An electron in a nanocrystal of tetrahedral symmetry with 28 facets

In nm, the crystal is cut out by x + y ≤ 8, x + y + z ≤ 8 and 2x + y + z ≤ 15, with their images under permutations of x, y and z and changes of two signs. Bound the lowest eigenvalue λ of the continuum −∇² with hard walls, and the confinement energy 38.1λ/m meV for an effective mass of m = 0.2 electron masses.

Bounds are rounded outwards (lower ones down, upper ones up). Gaps, percentages and energies in meV come from the printed bounds.

facet | copies | corners | area | distance from (0, 0, 0) | copies×area/distance
x + y = 8 | 12 | (4, 4, −4), (1/2, 15/2, −1/2), (1, 7, 0), (7, 1, 0), (15/2, 1/2, −1/2) | 31√2/2 | 4√2 | 93/2
x + y + z = 8 | 4 | (7, 0, 1), (7, 1, 0), (1, 7, 0), (0, 7, 1), (0, 1, 7), (1, 0, 7) | 61√3/2 | 8√3/3 | 183/4
2x + y + z = 15 | 12 | (15/2, 1/2, −1/2), (7, 1, 0), (7, 0, 1), (15/2, −1/2, 1/2) | √6/2 | 5√6/2 | 12/5

The volume is 496 + 976/3 + 30 = 2554/3, and a ball of that volume has a lower level (Faber–Krahn), so λ ≥ 0.2855. A trial state that is constant on scaled copies of the surface gives λ ≤ π²Σ(area/distance)/(3×volume) ≈ π²×94.650/(3×851.33), at most 0.3658.

The section at height z or −z has the area S = 126 − 12z − 3z² for 0 ≤ z ≤ 1/2, 126 − 12z − 3z² for 1/2 ≤ z ≤ 1, 128 − 16z − z² for 1 ≤ z ≤ 4, 192 − 48z + 3z² for 4 ≤ z ≤ 7 and 255 − 64z + 4z² for 7 ≤ z ≤ 15/2. By Faber–Krahn in the plane it costs at least V = (2.4048255…)²π/S, so the lowest level of −f″ + Vf is a lower bound. With each slab's least V, integrate −f″ + Vf = 0.256f downwards from f(15/2) = 0:

down to z | largest S | V ≥ | −f′/f
7 | 3.000 | 6.05 | 2.88
6.5 | 6.750 | 2.69 | 1.77
6 | 12.00 | 1.51 | 1.30
5.5 | 18.75 | 0.968 | 1.01
5 | 27.00 | 0.672 | 0.815
4.5 | 36.75 | 0.494 | 0.666
4 | 48.00 | 0.378 | 0.546
3.5 | 59.75 | 0.304 | 0.448
3 | 71.00 | 0.255 | 0.366
2.5 | 81.75 | 0.222 | 0.295
2 | 92.00 | 0.197 | 0.231
1.5 | 101.8 | 0.178 | 0.172
1 | 111.0 | 0.163 | 0.115
0.5 | 119.3 | 0.152 | 0.059
0 | 126.0 | 0.144 | 0.0024

With no node and f still growing at the middle, λ ≥ 0.256. Among states even under x ↔ y and x ↔ −y, Liu's Crouzeix–Raviart bound (15276 faces) puts the first two levels above 0.293 and 0.538. Given the second, Lehmann–Goerisch turns each Ritz upper bound into a lower one, here with polynomials on 146 tetrahedra:

degree | functions | lower | upper | gap/upper | time
2 | 177 | 0.308 | 0.326 | 5.5% | 30 ms
3 | 614 | 0.31744 | 0.31818 | 0.23% | 70 ms
4 | 1478 | 0.31781 | 0.31795 | 0.044% | 0.2 s
6 | 5071 | 0.317888 | 0.317905 | 0.0053% | 0.9 s

With 0.317888 ≤ λ ≤ 0.317905, the energy is 60.5576 to 60.5610 meV, of which Faber–Krahn proves 90% and the slices 81%. The lowest level that is odd under x ↔ y lies in [0.62696, 0.62783], by the same method, so it is 58.87 to 59.05 meV higher.